Stability against breakup of α K⁻ π⁻ μ⁻

Four point charges move in continuous three-dimensional space, with H = Σ pᵢ²/2mᵢ + Σᵢ<ⱼ qᵢqⱼ/rᵢⱼ and ħ = 1. Particles 1 to 4 are α, K⁻, π⁻, μ⁻, with charges +2, −1, −1, −1 and masses 35.28, 4.672, 1.321, 1 in muon masses, so that energies are in muonic hartree. Only Coulomb forces act, and nothing decays. E is the bottom of the spectrum, at zero total momentum. Labels such as 12 name groups of particles. Is there a bound state, and by how much?

All bounds are rounded outwards (lower ones down, upper ones up). Percentages come from the printed numbers and, except the first trial function's, are rounded down.

By the HVZ theorem the continuum starts at the lowest breakup into two fragments. A trial energy proves binding only against lower bounds on those. A fragment with no attraction counts as 0, and a pair with attraction −g/r and ν = 1/mᵢ + 1/mⱼ has −g²/(2ν). Triples are bounded below by a verified local energy (Barta) or by their pairs. Upper bounds come from Gaussians or from their own breakups. Rounded outwards:
12 (α K⁻): g = 2, ν = 1/35.28 + 1/4.672, energy [−8.25131, −8.25130]
13 (α π⁻): g = 2, ν = 1/35.28 + 1/1.321, energy [−2.54665, −2.54664]
14 (α μ⁻): g = 2, ν = 1/35.28 + 1, energy [−1.94488, −1.94487]
123 (α K⁻ π⁻): [−8.97032, −8.95151], at least 8.4% below its pair 12
124 (α K⁻ μ⁻): [−8.78520, −8.76658], at least 6.2% below its pair 12
134 (α π⁻ μ⁻): [−3.29742, −3.29160], at least 29% below its pair 13

The breakups are:
fragments | their charges | energy
123 + 4 | 0, −1 | [−8.97032, −8.95151]
124 + 3 | 0, −1 | [−8.78520, −8.76658]
12 + 34 | +1, −2 | [−8.25131, −8.25130]
134 + 2 | 0, −1 | [−3.29742, −3.29160]
13 + 24 | +1, −2 | [−2.54665, −2.54664]
14 + 23 | +1, −2 | [−1.94488, −1.94487]
234 + 1 | −3, +2 | 0
The lowest is 123 + 4.

A first trial function is exp(−Σ aᵢⱼrᵢⱼ²), with a₁₂ = 19, a₁₃ = 0.49, a₁₄ = 0.0072 and the rest zero. Its kinetic energy is (3/2)Σaν ≈ (3/2)(19 × 0.2424 + 0.49 × 0.7853 + 0.0072 × 1.028) ≈ 7.50. Each ⟨1/r⟩ is √(8/(πΩ)), where Ω is the pair's resistance in a network of conductances aᵢⱼ: Ω₁₂ = 0.05263, Ω₁₃ = 2.041, Ω₁₄ = 138.9, Ω₂₃ = 2.093, Ω₂₄ = 138.9, Ω₃₄ = 140.9. The potential energy is −2 × 6.956 − 2 × 1.117 − 2 × 0.1354 + 1.103 + 0.1354 + 0.1344 ≈ −15.04. The total, about −7.54, is 16% short of −8.97032.

Sums of such Gaussians, with every aᵢⱼ locally optimized as a random search adds terms, under a growing cap on their widths, give in ball arithmetic the upper bounds U. Margins are relative, and rounded down.
Gaussians | U | margin below −8.97032 | below −8.95151 (no proof) | seconds
1 | −7.545 | −15.9% | −15.8% | 0.07
3 | −8.643 | −3.65% | −3.45% | 0.2
8 | −8.917 | −0.595% | −0.386% | 0.7
20 | −8.94741 | −0.256% | −0.0459% | 1.5
60 | −8.95098 | −0.216% | −0.00593% | 3.0
200 | −8.95135 | −0.212% | −0.00179% | 11

The best U stays 1.6×10⁻⁴ above the fragments' upper bound, with ⟨r₃₄⟩ = 63 in the last trial state. So no binding is found, though these bounds don't exclude it. A separate splitting of H into triples gives E ≥ −9.010, so the binding energy is at most 0.0585.